Density-matrix bounds for H₂AsAsH₂ as the orbital space grows

The model geometry is C2h, with these bond lengths in Å: As1–As2 2.46; As1–H1, As1–H2, As2–H3, As2–H4 1.53. Angle: H1–As1–As2 92°. Dihedrals: H1–As1–As2–H3 −89°, H2–As1–As2–H3 180°. H(M) is the Coulomb Hamiltonian of 10 electrons in the 5 highest filled orbitals of restricted Hartree–Fock/cc-pVDZ and the first M − 5 of their MP2 natural virtual orbitals, with 30 inner orbitals (11 ag, 4 bg, 4 au, 11 bu) kept full. This finite model is defined by its integrals in double precision, and its lower bounds say nothing about the continuum.

Orbitals (C2h labels; main atomic weights; outer means beyond the valence shells):
1 (au): mixed; As 4p 50%, H 1s 48%
2 (bg): σ(As–H); H 1s 60%, As 4p 39%
3 (bu): π(As1–As2); As 4p 70%, As 4s 17%
4 (ag): σ(As1–As2); As 4p 67%, H 1s 28%
5 (ag): mixed; As 4p 84%, As 4s 13%
6 (bu): σ*(As1–As2); As 4p 82%, H 1s 9%
7 (au): mixed; As 4p 48%, H 1s 47%
8 (bg): mixed; As 4p 58%, H 1s 36%
9 (ag): mixed; As 4p 33%, H 1s 27%, non-valence 33%
10 (bu), 11 (au): outer As d

E(M) is its lowest singlet eigenvalue, in millihartree (mEh) from the Hartree–Fock determinant Φ, at −4470.6609 hartree. How tight are the lower bounds at M = 6, 7, 8, 9, 10 and 11, and does a bound for one space hold in the next?

Energy bounds are rounded outwards (lower ones down, upper ones up), and the tabulated MP2, CCSD and CCSD(T) energies towards E. The gaps and percentages that follow come from the printed numbers, and are rounded up where marked ≤.

⟨H⟩ is linear in the one- and two-electron density matrices (the moments), so its minimum under conditions that every state obeys is a lower bound, here certified in interval arithmetic. The minimizing moments are called the optimum. With annihilators a, occupations n = a†a and their total N, ⟨B†B⟩ ≥ 0 for any linear combination B of monomials aa (D), a†a† (Q) or a†a (G). For aaa (T1) or a†aa (T2), the three-electron terms cancel in ⟨B†B + BB†⟩ ≥ 0. The moments are spin-invariant, and obey the sum rules ⟨X(N − 10)⟩ = ⟨XS_z⟩ = 0 for X = 1 or a†a.

The MP2 occupations of orbitals 6 to 11 are 0.026, 0.021, 0.019, 0.014, 0.011, 0.0098. Full CI gives the trial states Ψ, which are numerically exact.
M | determinants | totally symmetric singlet functions | distinct moments | E ≤
6 | C(6,5)² = 36 | 8 | 117 | −10.5262
7 | C(7,5)² = 441 | 58 | 197 | −17.6156
8 | C(8,5)² = 3,136 | 312 | 316 | −36.2865
9 | C(9,5)² = 15,876 | 1,368 | 486 | −51.111
10 | C(10,5)² = 63,504 | 4,936 | 719 | −61.618
11 | C(11,5)² = 213,444 | 15,396 | 1,027 | −73.03

Lower bounds, each with its gap over the correlation energy −E(M) and its seconds (– was not run):
M | DQ | DQG | DQG+T1 | DQG+T1+T2
6 | −10.5263 (≤ 0.00096%, 0.03) | −10.5263 (≤ 0.00096%, 0.07) | −10.5263 (≤ 0.00096%, 0.1) | −10.5263 (≤ 0.00096%, 0.3)
7 | −27.11 (54%, 0.06) | −18.812 (6.8%, 0.1) | −18.628 (5.7%, 0.2) | −17.6329 (0.098%, 0.9)
8 | −112.3 (209%, 0.1) | −42.11 (16%, 0.2) | −38.95 (7.3%, 0.4) | −36.3732 (0.24%, 2.3)
9 | −327 (540%, 0.1) | −63.05 (23%, 0.3) | −55.18 (8.0%, 0.7) | −51.315 (0.40%, 4.3)
10 | −669 (986%, 0.3) | −80.05 (30%, 0.5) | −68.84 (12%, 1.5) | −61.967 (0.57%, 14)
11 | −798 (993%, 1) | −98.1 (34%, 1.1) | −83.18 (14%, 3.0) | –
At M = 6 there are only two holes, for which Q is exact.

At M = 7 (moments are uncertified), the DQG optimum violates T2, for example on orbitals 2 [σ(As–H)], 4 [σ(As1–As2)] and 5 [mixed]. Take B₁ = a†₄↓a₅↑a₂↑, B₂ = a†₂↓a₅↑a₄↑ and B₃ = a†₄↓a₄↑a₂↑ (braces are anticommutators).
rounded mean of | Ψ | DQG
{B₁†, B₁} = n₂↑(1−n₄↓)n₅↑ + (1−n₂↑)n₄↓(1−n₅↑) = n₄↓ − n₂↑n₄↓ + n₂↑n₅↑ − n₄↓n₅↑ | 0.00357 | 0.00335
{B₂†, B₂} = (1−n₂↓)n₄↑n₅↑ + n₂↓(1−n₄↑)(1−n₅↑) | 0.00138 | 0.00185
{B₃†, B₃} = n₂↑n₄↑(1−n₄↓) + (1−n₂↑)(1−n₄↑)n₄↓ | 0.00161 | 0.00126
{B₁†, B₂} = −[n₅↑ + (1−n₅↑)]a†₂↑a†₂↓a₄↓a₄↑ = −a†₂↑a†₂↓a₄↓a₄↑ | −0.00164 | −0.00139
{B₁†, B₃} = [n₂↑(1−n₄↓) − (1−n₂↑)n₄↓]a†₅↑a₄↑ = (n₂↑ − n₄↓)a†₅↑a₄↑ | 0.00123 | 0.00153
{B₂†, B₃} = −[n₄↑ + (1−n₄↑)]a†₄↓a†₅↑a₂↓a₂↑ = −a†₄↓a†₅↑a₂↓a₂↑ | 0.00028 | 0.00069
For B = B₁ + B₂ − B₃, the last column gives ⟨B†B + BB†⟩ = 0.00335 + 0.00185 + 0.00126 − 2×0.00139 − 2×0.00153 − 2×0.00069 = −0.00076, against 0.00026 in Ψ. Alone, this 3×3 block gives E ≥ −18.784, closing 2.3% of the gap.

At M = 8, the DQG optimum violates T1, for example on orbitals 3 [π(As1–As2)], 5 [mixed], 6 [σ*(As1–As2)] and 7, 8 [mixed]. Take B₁ = a₇↑a₆↑a₃↓ and B₂ = a₈↑a₆↑a₅↓.
rounded mean of | Ψ | DQG
{B₁†, B₁} = n₃↓n₆↑n₇↑ + (1−n₃↓)(1−n₆↑)(1−n₇↑) = 1 − n₃↓ − n₆↑ − n₇↑ + n₃↓n₆↑ + n₃↓n₇↑ + n₆↑n₇↑ | 0.0034 | 0.0027
{B₂†, B₂} = n₅↓n₆↑n₈↑ + (1−n₅↓)(1−n₆↑)(1−n₈↑) | 0.0020 | 0.0010
{B₁†, B₂} = [n₆↑ + (1−n₆↑)]a†₃↓a†₇↑a₈↑a₅↓ = a†₃↓a†₇↑a₈↑a₅↓ | −0.0022 | −0.0025
In the last column the cross term's size exceeds the Cauchy–Schwarz limit √(0.0027×0.0010) = 0.0016. For B = B₁ + B₂, ⟨B†B + BB†⟩ = 0.0027 + 0.0010 − 2×0.0025 = −0.0013, against 0.0010 in Ψ. Alone, this 2×2 block gains next to nothing.

At M = 8, the DQG optimum violates T2, for example on orbitals 4 [σ(As1–As2)] and 5, 8 [mixed]. Take B₁ = a†₄↓a₈↓a₅↑ and B₂ = a†₅↓a₈↓a₅↑.
rounded mean of | Ψ | DQG
{B₁†, B₁} = (1−n₄↓)n₅↑n₈↓ + n₄↓(1−n₅↑)(1−n₈↓) = n₄↓ − n₄↓n₅↑ − n₄↓n₈↓ + n₅↑n₈↓ | 0.0104 | 0.0047
{B₂†, B₂} = n₅↑(1−n₅↓)n₈↓ + (1−n₅↑)n₅↓(1−n₈↓) | 0.0038 | 0.0002
{B₁†, B₂} = −[n₅↑n₈↓ − (1−n₅↑)(1−n₈↓)]a†₅↓a₄↓ = (1 − n₅↑ − n₈↓)a†₅↓a₄↓ | 0.0036 | 0.0035
In the last column the cross term's size exceeds the Cauchy–Schwarz limit √(0.0047×0.0002) = 0.0010. For B = B₁ − B₂, ⟨B†B + BB†⟩ = 0.0047 + 0.0002 − 2×0.0035 = −0.0021, against 0.0070 in Ψ. Alone, this 2×2 block gives E ≥ −42.07, closing 0.7% of the gap.

At M = 9, the DQG optimum violates T1, for example on orbitals 4 [σ(As1–As2)], 5 [mixed], 6 [σ*(As1–As2)] and 9 [mixed]. Take B₁ = a₉↑a₆↑a₄↑ and B₂ = a₉↑a₆↑a₅↑.
rounded mean of | Ψ | DQG
{B₁†, B₁} = n₄↑n₆↑n₉↑ + (1−n₄↑)(1−n₆↑)(1−n₉↑) = 1 − n₄↑ − n₆↑ − n₉↑ + n₄↑n₆↑ + n₄↑n₉↑ + n₆↑n₉↑ | 0.0054 | 0.0040
{B₂†, B₂} = n₅↑n₆↑n₉↑ + (1−n₅↑)(1−n₆↑)(1−n₉↑) | 0.0043 | 0.0017
{B₁†, B₂} = [n₆↑n₉↑ − (1−n₆↑)(1−n₉↑)]a†₄↑a₅↑ = −(1 − n₆↑ − n₉↑)a†₄↑a₅↑ | 0.0043 | 0.0058
In the last column the cross term's size exceeds the Cauchy–Schwarz limit √(0.0040×0.0017) = 0.0026. For B = B₁ − B₂, ⟨B†B + BB†⟩ = 0.0040 + 0.0017 − 2×0.0058 = −0.0059, against 0.0011 in Ψ. Alone, this 2×2 block gives E ≥ −62.87, closing 1.5% of the gap.

The best bounds enclose the fall in E at each step. The last two columns name the first trial state that lies below the smaller space's lower bound.
step | at least | at most | undercuts DQG | undercuts DQ
6 → 7 | −10.5263 − (−17.6156) = 7.0893 | −10.5262 − (−17.6329) = 7.1067 | M = 7 | M = 7
7 → 8 | −17.6329 − (−36.2865) = 18.6536 | −17.6156 − (−36.3732) = 18.7576 | M = 8 | M = 8
8 → 9 | −36.3732 − (−51.111) = 14.7378 | −36.2865 − (−51.315) = 15.0285 | M = 9 | none here
9 → 10 | −51.315 − (−61.618) = 10.303 | −51.111 − (−61.967) = 10.856 | M = 11 | none here
10 → 11 | −61.967 − (−73.03) = 11.063 | −61.618 − (−83.18) = 21.562 | none here | none here
So a bound does not carry over: the best one for M = 6, 7, 8, 9 or 10 is provably false in the next space.

Floating-point approximations, and the side of E(M) on which the bounds put them:
M | MP2 | CCSD | CCSD(T)
6 | −6.8 above | −10.5262 undecided | −10.5262 undecided
7 | −12.3 above | −17.558 above | −17.6095 above
8 | −24.4 above | −36.203 above | −36.259 above
9 | −34.6 above | −50.933 above | −51.050 above
10 | −44.2 above | −61.22 above | −61.486 above
11 | −54.8 above | −72.41 above | −72.85 above
With all 39 virtual orbitals, MP2 gives −149.8.